# Finding the square that refutes an approximate density matrix: one C–C σ bond and two C–H σ bonds of cyclopropanone

Cyclopropanone (C₃H₄O, SMILES O=C1CC1, with its heavy atoms numbered from the left). Bond lengths in Å: C2–C4 1.46; C4–H7, C4–H8 1.08. We keep 6 electrons in 6 localized RHF/6-31G* orbitals, and freeze the other 24. Filled in the mean field: 1 = σ(C4–H7), 2 = σ(C4–H8), 3 = σ(C2–C4). Empty: 4 = σ*(C2–C4), 5 = σ*(C4–H7), 6 = σ*(C4–H8). Only the repulsion integrals that round to at least 30 millihartree in size are kept, and the mean field of the others is included in h.

H = Σ h_pq E_pq + ½ Σ (pq|rs) (E_pq E_rs − δ_qr E_ps), where E_pq = a†_p↑ a_q↑ + a†_p↓ a_q↓. It is defined by these rounded integrals, in units of 10 millihartree, with h_pq = h_qp and (pq|rs) = (qp|rs) = (rs|pq). Any others are zero.
h11 = −302, h22 = −302, h33 = −308, h44 = −212, h55 = −213, h66 = −213, h12 = −10, h13 = −9, h14 = 7, h15 = −38, h16 = −6, h23 = −9, h24 = 7, h25 = −6, h26 = −38, h34 = 36, h45 = −4, h46 = −4, h56 = 3
(11|11) = 69, (11|22) = 40, (11|33) = 41, (11|44) = 41, (11|55) = 64, (11|66) = 41, (22|22) = 69, (22|33) = 41, (22|44) = 41, (22|55) = 41, (22|66) = 64, (33|33) = 70, (33|44) = 63, (33|55) = 41, (33|66) = 41, (44|44) = 62, (44|55) = 41, (44|66) = 41, (55|55) = 65, (55|66) = 42, (66|66) = 65
(15|15) = 16, (26|26) = 16, (34|34) = 15
(11|25) = 3, (11|26) = 10, (11|34) = −9, (11|46) = 3, (22|15) = 10, (22|16) = 3, (22|34) = −9, (22|45) = 3, (33|14) = −3, (33|15) = 9, (33|24) = −3, (33|26) = 9, (33|56) = −3, (44|15) = 10, (44|26) = 10, (55|26) = 10, (55|34) = −10, (66|15) = 10, (66|34) = −10
(15|26) = 4, (15|34) = −4, (26|34) = −4

Proved bounds are rounded outwards. Means, estimates and other approximate numbers below are rounded one at a time, so a list of them can miss its exact total in the last digit, and one that shows as zero may just be small.

Several common approximations to the lowest energy E of 6 electrons aren't the energy of any state, so they can fall below E. When one does, its one- and two-electron density matrices must give a negative mean to some operator that is really nonnegative. The aim is to find a simple one, a square |A|² = A†A, since the same squares are what a rigorous lower bound would need.

## A trial state

H is small enough to diagonalize numerically, so we use the ground state and its energy to choose a short trial state, allowing up to six configurations and 20 determinants in all. For an upper bound, mix these configurations, where |2↑↑↓0↓⟩ means a†_1↑ a†_1↓ a†_2↑ a†_3↑ a†_4↓ a†_6↓ acting on the vacuum, and so on:
φ1 = |222000⟩
φ2 = |202002⟩ + |022020⟩
φ3 = |220200⟩
φ4 = |2↑↑↓0↓⟩ − |2↑↓↑0↓⟩ − |2↓↑↓0↑⟩ + |2↓↓↑0↑⟩ + |↑2↑↓↓0⟩ − |↑2↓↑↓0⟩ − |↓2↑↓↑0⟩ + |↓2↓↑↑0⟩
φ5 = |↑↑20↓↓⟩ − |↑↓20↓↑⟩ − |↓↑20↑↓⟩ + |↓↓20↑↑⟩
φ6 = |2↑2↓00⟩ − |2↓2↑00⟩ + |↑22↓00⟩ − |↓22↑00⟩
The determinant |222000⟩ has the energy −2·302 − 2·302 − 2·308 + 69 + 69 + 70 + 4·40 + 4·41 + 4·41 = −1128. By the Slater–Condon rules, the lower triangle of ⟨φi|H + 1128|φj⟩ is
φ1: 0
φ2: 32, 356
φ3: 15, 0, 184
φ4: −32, −32, −32, 1712
φ5: −16, −32, 0, 64, 816
φ6: 4, 0, 0, 0, 0, 412
Take ψ = 200 φ1 − 17 φ2 − 15 φ3 + 3 φ4 + 3 φ5 − 2 φ6. Then ⟨ψ|H + 1128|ψ⟩ = −189156 and ⟨ψ|ψ⟩ = 40927, so E ≤ −1128 − 189156/40927 ≤ −1132.62.

## Three approximations

For each excited configuration φk, let v be its matrix element with φ1, d its diagonal element in the matrix above, and s = ⟨φk|φk⟩. Second-order (Epstein–Nesbet) perturbation theory gives it the amplitude −v/d and lowers the energy by v²/d. Treating the excitations as independent solves each 2 × 2 problem with φ1 exactly, which lowers the energy by √((d/2s)² + v²/s) − d/2s. The coupled electron pair approximation CEPA(0) keeps the couplings between the excitations, and solves Σ_l K_kl t_l = −v_k, with K the excited configurations' block of the matrix above. Each excitation then lowers the energy by −v t. We confine all three methods to these configurations, which we picked from the single and double excitations of φ1 in the ground state.

| configuration | v | d | s | second order | independent | CEPA(0) t | −v t |
| --- | --- | --- | --- | --- | --- | --- | --- |
| φ2 | 32 | 356 | 2 | 2.88 | 2.83 | −0.0872 | 2.79 |
| φ3 | 15 | 184 | 1 | 1.22 | 1.21 | −0.0789 | 1.18 |
| φ4 | −32 | 1712 | 8 | 0.60 | 0.60 | 0.015 | 0.48 |
| φ5 | −16 | 816 | 4 | 0.31 | 0.31 | 0.015 | 0.24 |
| φ6 | 4 | 412 | 4 | 0.04 | 0.04 | −0.010 | 0.04 |

The energies are about −1133.05 from second-order perturbation theory, −1132.99 from independent excitations and −1132.73 from CEPA(0). Diagonalizing gives E ≈ −1132.75 (computed, not proved), so two of them are too low. Consider second-order perturbation theory.

## Its density matrices

For u = φ1 + t φk, and E₁ the energy of φ1, ⟨u|H − E₁|u⟩ is 2tv + t²d, which is −v²/d at t = −v/d. So the method's energy is Σ w ⟨u|H|u⟩ for these unnormalized vectors u and weights w, with the amplitudes rounded:
u1 = φ1 − 0.09 φ2, with w = 1
u2 = φ1 − 0.082 φ3, with w = 1
u3 = φ1 + 0.019 φ4, with w = 1
u4 = φ1 + 0.02 φ5, with w = 1
u5 = φ1 − 0.01 φ6, with w = 1
u6 = φ1, with w = −4.027812
The last weight makes Σ w ⟨u|u⟩ = 1. With these rounded amplitudes, taking the means of all one- and two-electron operators by the same rule gives the energy −1133.05 and the occupations (1.981, 1.981, 1.984, 0.017, 0.019, 0.019), after rounding. Only φ1 has a negative weight. So a square can be negative only if it is smaller on the other vectors, taken together, than on φ1, for their lengths.

## The search

Let P_pp = a_p↓ a_p↑ and P_pq = a_q↓ a_p↑ + a_p↓ a_q↑ remove singlet pairs, let R_pq = (√2 a_q↑ a_p↑, a_q↓ a_p↑ + a_q↑ a_p↓, √2 a_q↓ a_p↓) remove a triplet pair, and let S_pq = ½ a_p† σ a_q, with σ the Pauli matrices. Write P12 for P_pq with p = 1 and q = 2, and so on, and sum a vector's square over its components. Squares of the P and R make up the D condition, those of their adjoints the Q condition, and those of the E and S the G condition. In each of the six types P, R, P†, R†, E and S, start from an operator A that annihilates φ1, and an operator B that takes φ1, or another configuration, to the same place as A takes an excited configuration. The mean of |A + cB|² is least at c = −⟨A†B⟩/⟨B†B⟩, where it is ⟨A†A⟩ − ⟨A†B⟩²/⟨B†B⟩. To find such pairs, compute these means for every A that annihilates φ1 and every B of its type that doesn't, apart from the E_pp and S_pp.

Of the 50 pairs with |⟨A†B⟩| > 0.02 and ⟨B†B⟩ > 0.1, the table has the eight with the largest ⟨A†B⟩²/⟨B†B⟩, taking at most two of each type.

| A | B | ⟨A†A⟩ | ⟨A†B⟩ | ⟨B†B⟩ | least mean |
| --- | --- | --- | --- | --- | --- |
| P55 | P11 | 0.0081 | −0.0900 | 0.9887 | −0.0001 |
| P66 | P22 | 0.0081 | −0.0900 | 0.9887 | −0.0001 |
| P11† | P55† | 0.0081 | −0.0900 | 0.9889 | −0.0001 |
| P22† | P66† | 0.0081 | −0.0900 | 0.9889 | −0.0001 |
| E15 | E51 | 0.0223 | −0.1800 | 1.9836 | 0.0060 |
| E26 | E62 | 0.0223 | −0.1800 | 1.9836 | 0.0060 |
| S15 | S51 | 0.01215 | 0.13500 | 1.48313 | −0.0001 |
| S26 | S62 | 0.01215 | 0.13500 | 1.48313 | −0.0001 |

An operator can take part in several excitations, and then it needs a partner for each. So in each type, take up to ten operators from the leading pairs, and try every set of two to four of them that has an A and a B and is connected by means above 0.02 in size. The best set is the one whose matrix of means ⟨X†Y⟩ has the lowest eigenvalue, after a penalty for each extra operator. Of the 90 sets tried, here is the best in each type, unless it has only two operators, with the lower triangle of its matrix of means.

For removing a triplet pair:
R34: 0.0012
R45: 0.0000, 0.0022
R13: 0.0600, −0.1140, 5.8948
R23: 0.0600, 0.0000, −0.0006, 5.8948
Before rounding, its lowest eigenvalue is about −0.0012.

For adding a triplet pair:
R13†: 0.0022
R15†: 0.0000, 0.0006
R45†: −0.1140, 0.0600, 5.8942
Before rounding, its lowest eigenvalue is about −0.0012.

For moving an electron:
E15: 0.0223
E34: 0.0000, 0.0192
E43: 0.0760, −0.1640, 1.9862
E51: −0.1800, 0.0760, 0.0000, 1.9836
Before rounding, its lowest eigenvalue is about −0.0101.

## A negative square

Among the best sets of each type, the most negative eigenvalue is about −0.0101, and comes from moving an electron. Rounding its eigenvector gives the square
|−0.99 E15 + E34 + 0.12 E43 − 0.13 E51|²
Its matrix elements ⟨u|·|u⟩ in u1, u2, u3, u4, u5 and u6 are about 0.032886, 0.036915, 0.033570, 0.065836, 0.062616 and 0.062600. With their weights these add up to about −0.02032, and exact arithmetic confirms that the sum is negative. In ψ, which is a real state, the same square has the mean 0.00927.

## Result

So it is proved that no state, pure or mixed, has these density matrices: they break the G condition. The lowest eigenvalues of the whole D, Q and G matrices, in these operators, are about −0.0017, −0.0012 and −0.0309. Imposing all three conditions and minimizing gives a lower bound of about −1132.90 (computed, not proved), which rules out the approximate energy too, by 0.15.

# The same method for 6 electrons in 6 orbitals of cyclopropanone with its C2–C4 bond stretched to 1.90 Å

Cyclopropanone (C₃H₄O, SMILES O=C1CC1, with its heavy atoms numbered from the left), with its C2–C4 bond stretched from 1.46 to 1.90 Å. Bond lengths in Å: C4–H7, C4–H8 1.07. We keep 6 electrons in 6 localized RHF/6-31G* orbitals, and freeze the other 24. Filled in the mean field: 1 = σ(C4–H7), 2 = σ(C4–H8), 3 = sp(C2) − p(C4). Empty: 4 = σ*(C2–C4), 5 = σ*(C4–H7), 6 = σ*(C4–H8). Only the repulsion integrals that round to at least 30 millihartree in size are kept, and the mean field of the others is included in h.

H = Σ h_pq E_pq + ½ Σ (pq|rs) (E_pq E_rs − δ_qr E_ps), where E_pq = a†_p↑ a_q↑ + a†_p↓ a_q↓. It is defined by these rounded integrals, in units of 10 millihartree, with h_pq = h_qp and (pq|rs) = (qp|rs) = (rs|pq). Any others are zero.
h11 = −294, h22 = −294, h33 = −240, h44 = −184, h55 = −205, h66 = −205, h12 = −11, h13 = −3, h15 = −34, h16 = −6, h23 = −3, h25 = −6, h26 = −34, h34 = 43, h56 = −7
(11|11) = 70, (11|22) = 39, (11|33) = 40, (11|44) = 34, (11|55) = 65, (11|66) = 41, (22|22) = 70, (22|33) = 40, (22|44) = 34, (22|55) = 41, (22|66) = 65, (33|33) = 48, (33|44) = 45, (33|55) = 39, (33|66) = 39, (44|44) = 50, (44|55) = 34, (44|66) = 34, (55|55) = 65, (55|66) = 42, (66|66) = 65
(13|13) = 3, (15|15) = 15, (23|23) = 3, (26|26) = 15, (34|34) = 13
(11|25) = 3, (11|26) = 9, (11|34) = −11, (22|15) = 9, (22|16) = 3, (22|34) = −11, (33|15) = 8, (33|26) = 8, (44|15) = 7, (44|26) = 7, (44|34) = 5, (55|26) = 10, (55|34) = −11, (66|15) = 10, (66|34) = −11
(15|26) = 4, (15|34) = −4, (26|34) = −4

Several common approximations to the lowest energy E of 6 electrons aren't the energy of any state, so they can fall below E.

## A trial state

H is small enough to diagonalize numerically, so we use the ground state and its energy to choose a short trial state, allowing up to six configurations and 20 determinants in all. For an upper bound, mix these configurations, where |↑2↑↓↓0⟩ means a†_1↑ a†_2↑ a†_2↓ a†_3↑ a†_4↓ a†_5↓ acting on the vacuum, and so on:
φ1 = |222000⟩
φ2 = |202002⟩ + |022020⟩
φ3 = |220200⟩
φ4 = |2↑↑↓0↓⟩ − |2↑↓↑0↓⟩ − |2↓↑↓0↑⟩ + |2↓↓↑0↑⟩ + |↑2↑↓↓0⟩ − |↑2↓↑↓0⟩ − |↓2↑↓↑0⟩ + |↓2↓↑↑0⟩
φ5 = |↑↑20↓↓⟩ − |↑↓20↓↑⟩ − |↓↑20↑↓⟩ + |↓↓20↑↑⟩
φ6 = |22↑↓00⟩ − |22↓↑00⟩
The determinant |222000⟩ has the energy −2·294 − 2·294 − 2·240 + 70 + 70 + 48 + 4·39 + 4·40 + 4·40 − 2·3 − 2·3 = −1004. By the Slater–Condon rules, the lower triangle of ⟨φi|H + 1004|φj⟩ is
φ1: 0
φ2: 30, 366
φ3: 13, 0, 78
φ4: −32, −32, −32, 1276
φ5: −16, −32, 0, 64, 828
φ6: −2, 0, 8, −8, 0, 96
Take ψ = 200 φ1 − 15 φ2 − 30 φ3 + 4 φ4 + 3 φ5 + 6 φ6. Then ⟨ψ|H + 1004|ψ⟩ = −214654 and ⟨ψ|ψ⟩ = 41586, so E ≤ −1004 − 214654/41586 ≤ −1009.16.

## Three approximations

| configuration | v | d | s | second order | independent | CEPA(0) t | −v t |
| --- | --- | --- | --- | --- | --- | --- | --- |
| φ2 | 30 | 366 | 2 | 2.46 | 2.43 | −0.079 | 2.37 |
| φ3 | 13 | 78 | 1 | 2.17 | 2.11 | −0.163 | 2.12 |
| φ4 | −32 | 1276 | 8 | 0.80 | 0.80 | 0.0185 | 0.59 |
| φ5 | −16 | 828 | 4 | 0.31 | 0.31 | 0.015 | 0.24 |
| φ6 | −2 | 96 | 2 | 0.04 | 0.04 | 0.036 | 0.07 |

The energies are about −1009.78 from second-order perturbation theory, −1009.69 from independent excitations and −1009.39 from CEPA(0). Diagonalizing gives E ≈ −1009.35 (computed, not proved), so all three are too low. Consider second-order perturbation theory.

## Its density matrices

For u = φ1 + t φk, and E₁ the energy of φ1, ⟨u|H − E₁|u⟩ is 2tv + t²d, which is −v²/d at t = −v/d. So the method's energy is Σ w ⟨u|H|u⟩ for these unnormalized vectors u and weights w, with the amplitudes rounded:
u1 = φ1 − 0.082 φ2, with w = 1
u2 = φ1 − 0.167 φ3, with w = 1
u3 = φ1 + 0.025 φ4, with w = 1
u4 = φ1 + 0.019 φ5, with w = 1
u5 = φ1 + 0.021 φ6, with w = 1
u6 = φ1, with w = −4.048663
With these rounded amplitudes, taking the means of all one- and two-electron operators by the same rule gives the energy −1009.78 and the occupations (1.983, 1.983, 1.938, 0.062, 0.017, 0.017), after rounding. Only φ1 has a negative weight. So a square can be negative only if it is smaller on the other vectors, taken together, than on φ1, for their lengths.

## The search

Of the 60 pairs with |⟨A†B⟩| > 0.02 and ⟨B†B⟩ > 0.1, the table has the eight with the largest ⟨A†B⟩²/⟨B†B⟩, taking at most two of each type.

| A | B | ⟨A†A⟩ | ⟨A†B⟩ | ⟨B†B⟩ | least mean |
| --- | --- | --- | --- | --- | --- |
| P44 | P33 | 0.0279 | −0.1670 | 0.9662 | −0.0010 |
| P55 | P11 | 0.0067 | −0.0820 | 0.9893 | −0.0001 |
| P11† | P55† | 0.0067 | −0.0820 | 0.9893 | −0.0001 |
| P33† | P44† | 0.0279 | −0.1670 | 0.9662 | −0.0010 |
| E15 | E51 | 0.0213 | −0.1640 | 1.9866 | 0.0078 |
| E34 | E43 | 0.06754 | −0.33400 | 1.94422 | 0.0102 |
| S15 | S51 | 0.0101 | 0.1230 | 1.4840 | −0.0001 |
| S34 | S43 | 0.0418 | 0.2505 | 1.4493 | −0.0015 |

Of the 75 sets tried, here is the best in each type, unless it has only two operators, with the lower triangle of its matrix of means.

For removing a singlet pair:
P44: 0.0279
P34: 0.0000, 0.0118
P33: −0.1670, 0.0420, 0.9662
Before rounding, its lowest eigenvalue is about −0.0045.

For removing a triplet pair:
R14: 0.1812
R45: 0.0000, 0.0038
R13: 0.1260, −0.1500, 5.7666
Before rounding, its lowest eigenvalue is about −0.0002.

For adding a singlet pair:
P33†: 0.0279
P34†: 0.0000, 0.0118
P44†: −0.1670, −0.0420, 0.9662
Before rounding, its lowest eigenvalue is about −0.0045.

For adding a triplet pair:
R13†: 0.0038
R35†: 0.0000, 0.1812
R45†: −0.1500, −0.1260, 5.7666
Before rounding, its lowest eigenvalue is about −0.0002.

For moving an electron:
E15: 0.0213
E34: 0.0000, 0.0675
E43: 0.1000, −0.3340, 1.9442
E51: −0.1640, 0.1000, 0.0000, 1.9866
Before rounding, its lowest eigenvalue is about −0.0209.

## A negative square

Among the best sets of each type, the most negative eigenvalue is about −0.0209, and comes from moving an electron. Rounding its eigenvector gives the square
|E15 − 0.94 E34 − 0.21 E43 + 0.13 E51|²
Its matrix elements ⟨u|·|u⟩ in u1, u2, u3, u4, u5 and u6 are about 0.094221, 0.040365, 0.070006, 0.125064, 0.123666 and 0.122000. With their weights these add up to about −0.04061, and exact arithmetic confirms that the sum is negative. In ψ, which is a real state, the same square has the mean 0.01768.

## Result

So it is proved that no state, pure or mixed, has these density matrices: they break the G condition. The lowest eigenvalues of the whole D, Q and G matrices, in these operators, are about −0.0045, −0.0045 and −0.0474. Imposing all three conditions and minimizing gives a lower bound of about −1009.43 (computed, not proved), which rules out the approximate energy too, by 0.35.

# The same method for 6 electrons in 6 orbitals of cyclopropanone with its C2–C4 bond stretched to 2.30 Å

Cyclopropanone (C₃H₄O, SMILES O=C1CC1, with its heavy atoms numbered from the left), with its C2–C4 bond stretched from 1.46 to 2.30 Å. Bond lengths in Å: O–C2 1.17; C2–C3 1.53; C3–C4 1.43; C4–H7, C4–H8 1.08. We keep 6 electrons in 6 localized RHF/6-31G* orbitals, and freeze the other 24. Filled in the mean field: 1 = σ(C4–H7), 2 = σ(C4–H8), 3 = σ(C2–C3–C4). Empty: 4 = σ*(O–C2–C4), 5 = σ*(C4–H7), 6 = σ*(C4–H8). Only the repulsion integrals that round to at least 30 millihartree in size are kept, and the mean field of the others is included in h.

H = Σ h_pq E_pq + ½ Σ (pq|rs) (E_pq E_rs − δ_qr E_ps), where E_pq = a†_p↑ a_q↑ + a†_p↓ a_q↓. It is defined by these rounded integrals, in units of 10 millihartree, with h_pq = h_qp and (pq|rs) = (qp|rs) = (rs|pq). Any others are zero.
h11 = −293, h22 = −293, h33 = −242, h44 = −133, h55 = −204, h66 = −204, h12 = −11, h13 = 4, h15 = −35, h16 = −6, h23 = 4, h25 = −6, h26 = −35, h34 = −35, h45 = 1, h46 = 1, h56 = −5
(11|11) = 70, (11|22) = 40, (11|33) = 38, (11|44) = 26, (11|55) = 64, (11|66) = 41, (22|22) = 70, (22|33) = 38, (22|44) = 26, (22|55) = 41, (22|66) = 64, (33|33) = 46, (33|44) = 33, (33|55) = 39, (33|66) = 39, (44|44) = 50, (44|55) = 25, (44|66) = 25, (55|55) = 65, (55|66) = 42, (66|66) = 65
(15|15) = 16, (26|26) = 16, (34|34) = 7
(11|25) = 3, (11|26) = 9, (11|34) = 7, (22|15) = 9, (22|16) = 3, (22|34) = 7, (33|15) = 8, (33|26) = 8, (33|34) = 5, (44|15) = 4, (44|26) = 4, (44|34) = −8, (55|26) = 10, (55|34) = 7, (66|15) = 10, (66|34) = 7
(15|26) = 4, (15|34) = 3, (26|34) = 3

Several common approximations to the lowest energy E of 6 electrons aren't the energy of any state, so they can fall below E.

## A trial state

H is small enough to diagonalize numerically, so we use the ground state and its energy to choose a short trial state, allowing up to six configurations and 20 determinants in all. For an upper bound, mix these configurations, where |↑2↑↓↓0⟩ means a†_1↑ a†_2↑ a†_2↓ a†_3↑ a†_4↓ a†_5↓ acting on the vacuum, and so on:
φ1 = |222000⟩
φ2 = |202002⟩ + |022020⟩
φ3 = |220200⟩
φ4 = |2↑↑↓0↓⟩ − |2↑↓↑0↓⟩ − |2↓↑↓0↑⟩ + |2↓↓↑0↑⟩ + |↑2↑↓↓0⟩ − |↑2↓↑↓0⟩ − |↓2↑↓↑0⟩ + |↓2↓↑↑0⟩
φ5 = |↑↑20↓↓⟩ − |↑↓20↓↑⟩ − |↓↑20↑↓⟩ + |↓↓20↑↑⟩
φ6 = |22↑↓00⟩ − |22↓↑00⟩
The determinant |222000⟩ has the energy −2·293 − 2·293 − 2·242 + 70 + 70 + 46 + 4·40 + 4·38 + 4·38 = −1006. By the Slater–Condon rules, the lower triangle of ⟨φi|H + 1006|φj⟩ is
φ1: 0
φ2: 32, 362
φ3: 7, 0, 126
φ4: 24, 24, 24, 1312
φ5: −16, −32, 0, −48, 824
φ6: −4, 0, −30, −40, 0, 110
Take ψ = 200 φ1 − 17 φ2 − 9 φ3 − 3 φ4 + 3 φ5 + 3 φ6. Then ⟨ψ|H + 1006|ψ⟩ = −150350 and ⟨ψ|ψ⟩ = 40785, so E ≤ −1006 − 150350/40785 ≤ −1009.68.

## Three approximations

| configuration | v | d | s | second order | independent | CEPA(0) t | −v t |
| --- | --- | --- | --- | --- | --- | --- | --- |
| φ2 | 32 | 362 | 2 | 2.829 | 2.786 | −0.086076 | 2.754 |
| φ3 | 7 | 126 | 1 | 0.389 | 0.388 | −0.0485 | 0.340 |
| φ4 | 24 | 1312 | 8 | 0.439 | 0.438 | −0.01473 | 0.354 |
| φ5 | −16 | 824 | 4 | 0.311 | 0.310 | 0.0152 | 0.243 |
| φ6 | −4 | 110 | 2 | 0.145 | 0.145 | 0.0178 | 0.071 |

The energies are about −1010.11 from second-order perturbation theory, −1010.07 from independent excitations and −1009.76 from CEPA(0). Diagonalizing gives E ≈ −1009.80 (computed, not proved), so two of them are too low. Consider second-order perturbation theory.

## Its density matrices

For u = φ1 + t φk, and E₁ the energy of φ1, ⟨u|H − E₁|u⟩ is 2tv + t²d, which is −v²/d at t = −v/d. So the method's energy is Σ w ⟨u|H|u⟩ for these unnormalized vectors u and weights w, with the amplitudes rounded:
u1 = φ1 − 0.088 φ2, with w = 1
u2 = φ1 − 0.056 φ3, with w = 1
u3 = φ1 − 0.018 φ4, with w = 1
u4 = φ1 + 0.019 φ5, with w = 1
u5 = φ1 + 0.036 φ6, with w = 1
u6 = φ1, with w = −4.025252
With these rounded amplitudes, taking the means of all one- and two-electron operators by the same rule gives the energy −1010.11 and the occupations (1.982, 1.982, 1.989, 0.011, 0.018, 0.018), after rounding. Only φ1 has a negative weight. So a square can be negative only if it is smaller on the other vectors, taken together, than on φ1, for their lengths.

## The search

Of the 60 pairs with |⟨A†B⟩| > 0.02 and ⟨B†B⟩ > 0.1, the table has the eight with the largest ⟨A†B⟩²/⟨B†B⟩, taking at most two of each type.

| A | B | ⟨A†A⟩ | ⟨A†B⟩ | ⟨B†B⟩ | least mean |
| --- | --- | --- | --- | --- | --- |
| R14 | R13 | 0.0324 | 0.2160 | 5.9129 | 0.0245 |
| R24 | R23 | 0.0324 | 0.2160 | 5.9129 | 0.0245 |
| R35† | R45† | 0.0324 | −0.2160 | 5.9129 | 0.0245 |
| R36† | R46† | 0.0324 | −0.2160 | 5.9129 | 0.0245 |
| E15 | E51 | 0.0210 | −0.1760 | 1.9845 | 0.0054 |
| E26 | E62 | 0.0210 | −0.1760 | 1.9845 | 0.0054 |
| S15 | S51 | 0.0116 | 0.1320 | 1.4843 | −0.0001 |
| S26 | S62 | 0.0116 | 0.1320 | 1.4843 | −0.0001 |

Of the 75 sets tried, here is the best in each type, unless it has only two operators, with the lower triangle of its matrix of means.

For removing a singlet pair:
P44: 0.0031
P34: 0.0000, 0.0104
P33: −0.0560, 0.0720, 0.9917
Before rounding, its lowest eigenvalue is about −0.0022.

For removing a triplet pair:
R14: 0.0324
R45: 0.0000, 0.0019
R13: 0.2160, 0.1080, 5.9129
Before rounding, its lowest eigenvalue is about −0.0006.

For adding a singlet pair:
P33†: 0.0031
P34†: 0.0000, 0.0104
P44†: −0.0560, −0.0720, 0.9917
Before rounding, its lowest eigenvalue is about −0.0022.

For adding a triplet pair:
R13†: 0.0019
R35†: 0.0000, 0.0324
R45†: 0.1080, −0.2160, 5.9129
Before rounding, its lowest eigenvalue is about −0.0006.

For moving an electron:
E15: 0.0210
E26: 0.0026, 0.0210
E51: −0.1760, −0.0760, 1.9845
E62: −0.0760, −0.1760, 0.0026, 1.9845
Before rounding, its lowest eigenvalue is about −0.0083.

## A negative square

Among the best sets of each type, the most negative eigenvalue is about −0.0083, and comes from moving an electron. Rounding its eigenvector gives the square
|E15 + E26 + 0.13 E51 + 0.13 E62|²
Its matrix elements ⟨u|·|u⟩ in u1, u2, u3, u4, u5 and u6 are about 0.00758, 0.06781, 0.07823, 0.03395, 0.06778 and 0.06760. With their weights these add up to about −0.01676, and exact arithmetic confirms that the sum is negative. In ψ, which is a real state, the same square has the mean 0.00916.

## Result

So it is proved that no state, pure or mixed, has these density matrices: they break the G condition. The lowest eigenvalues of the whole D, Q and G matrices, in these operators, are about −0.0022, −0.0022 and −0.0273. Imposing all three conditions and minimizing gives a lower bound of about −1009.86 (computed, not proved), which rules out the approximate energy too, by 0.25.